Closed-form bounds for a C₂₂H₁₆ hydrocarbon with four hexagons in the Hubbard model

The molecule is C₂₂H₁₆, with the SMILES C=Cc1cccc2c1ccc1c2ccc2cccc(C=C)c21. Its 22 carbons, numbered in that order, have one π orbital each, and the 25 bonds are 1–2–…–21, 3–8, 7–12, 11–22, 15–22 and 19–22. The Hamiltonian is H = −t Σ hᵢⱼ + U Σ nᵢ↑nᵢ↓, where hᵢⱼ = Σσ (c†ᵢσ cⱼσ + h.c.) hops along a bond. Here t = 1 and U = 6, so energies are in units of t.

We bracket E₀, the lowest energy of this finite lattice model with 22 π electrons, from the bond graph and its spectrum. Working figures are rounded, while bounds come from interval arithmetic.

Bounds are rounded outwards (lower ones down, upper ones up), and working figures to the nearest. Gaps and percentages come from the printed bounds, and a percentage after “at least” is rounded down.

The graph is bipartite, with the 11 atoms 1, 3, 5, 7, 9, 11, 13, 15, 17, 19 and 21 on one sublattice and 11 on the other, so by Lieb's theorem the ground state has spin 0. Its adjacency matrix A has no zero eigenvalues, and the eigenvalues are ±x, where y = x² solves y¹¹ − 25y¹⁰ + 264y⁹ − … − 64 = 0. So x = 2.5324, 2.2630, 1.8430, 1.6180, 1.4903, 1.3071, 1.1726, 1, 0.7563, 0.6180 and 0.4384. Dropping the repulsion gives E₀ ≥ −2Σx ≥ −30.079.

Langer and Mattis's bound splits H − 33 by spin, into two copies of Tσ + 1.5Σsᵢ(nᵢσ − ½), where Tσ is one spin's hopping and sᵢ = 2nᵢ,−σ − 1 = ±1 is conserved. With s the diagonal matrix of those signs, each is at least −½tr√(A² + 2.25 − 1.5(As + sA)). Changing sign on one sublattice reverses only the last term, so by concavity it can be dropped:
E₀ ≥ 33 − tr√(A² + 2.25) ≈ 33 − 2(2.9433 + 2.7150 + 2.3763 + 2.2063 + 2.1145 + 1.9896 + 1.9039 + 1.8028 + 1.6799 + 1.6223 + 1.5628) = −12.8334, and the certified bound is E₀ ≥ −12.834.

Counting closed walks avoids the eigenvalues. From tr A² = 50, Jensen's inequality gives E₀ ≥ 33 − 22√(25/11 + 2.25) ≥ −13.787. The graph has 25 bonds, 36 two-bond paths, 54 three-bond paths, eight three-armed stars and four 6-cycles, so tr A⁴ = 2×25 + 4×36 = 194 and tr A⁶ = 2×25 + 12×36 + 6×54 + 12×8 + 12×4 = 950. The Gauss rule with these moments of y = x² has nodes at the roots of 221y² − 1400y + 1233, 1.057 and 5.278, with weights 15.664 and 6.336. It can only overestimate √(y + 2.25), whose fourth derivative is negative, so E₀ ≥ −12.870, which recovers 96% of the 0.953 that Jensen lost.

For upper bounds, let the two spins fill the negative levels of −A with opposite staggered potentials ±Δ. At Δ = 2.6, with ω = √(x² + Δ²), each eigenvalue ±x contributes −x²/ω to the hopping energy and Δ/ω to the total staggered moment.

x | eigenvalues | ω | x²/ω | Δ/ω
2.5324 | 2 | 3.6295 | 1.7669 | 0.7164
2.2630 | 2 | 3.4469 | 1.4857 | 0.7543
1.8430 | 2 | 3.1869 | 1.0658 | 0.8158
1.6180 | 2 | 3.0623 | 0.8549 | 0.8490
1.4903 | 2 | 2.9968 | 0.7411 | 0.8676
1.3071 | 2 | 2.9101 | 0.5871 | 0.8934
1.1726 | 2 | 2.8522 | 0.4821 | 0.9116
1.0000 | 2 | 2.7857 | 0.3590 | 0.9333
0.7563 | 2 | 2.7078 | 0.2112 | 0.9602
0.6180 | 2 | 2.6724 | 0.1429 | 0.9729
0.4384 | 2 | 2.6367 | 0.0729 | 0.9861

The hopping energy is −15.5392, and the moment per atom is m = 0.87824. Each atom's double occupancy is (1 − mᵢ²)/4, and uneven moments only lower the total, so this spin-density wave's repulsion is at most 33(1 − m²) ≈ 7.5469, and E₀ ≤ −7.992. A self-consistent unrestricted determinant reaches −8.020, with |n↑ − n↓| = 0.94 (1, 21), 0.89 (2, 4, 5, 6, 9, 10, 13, 14, 16, 17, 18, 20), 0.85 (22) and 0.84 (3, 7, 8, 11, 12, 15, 19) on the atoms in brackets.

A product of singlets puts the six-electron ground state on the hexagons {3, 4, 5, 6, 7, 8} and {11, 12, 13, 14, 15, 22} (at most −2.6485 each) and the two-electron one on 1–2, 9–10, 16–17, 18–19 and 20–21 (3 − √13 = −0.6056 each). The other eight bonds average to zero, so E₀ ≤ −8.324.

With the product of singlets, −12.834 ≤ E₀ ≤ −8.324, a gap of 54% of that state's binding energy from separate atoms. A matrix-product state of bond dimension 200 reaches −10.248, so at least 42% of that gap is on the upper side. Redoing the closed-form constructions at other U, with Δ retuned (to 0, the free determinant, for U ≤ 2), gives:

U | E₀ ≥ | ≤ spin-density wave | ≤ product of singlets | gap to the best of these
0.5 | −27.492 | −27.328 | −23.378 | 0.60%
1 | −25.217 | −24.578 | −21.009 | 2.6%
2 | −21.466 | −19.078 | −16.999 | 13%
4 | −16.226 | −11.458 | −11.479 | 41%
8 | −10.513 | −6.100 | −6.456 | 63%
16 | −5.920 | −3.105 | −3.351 | 77%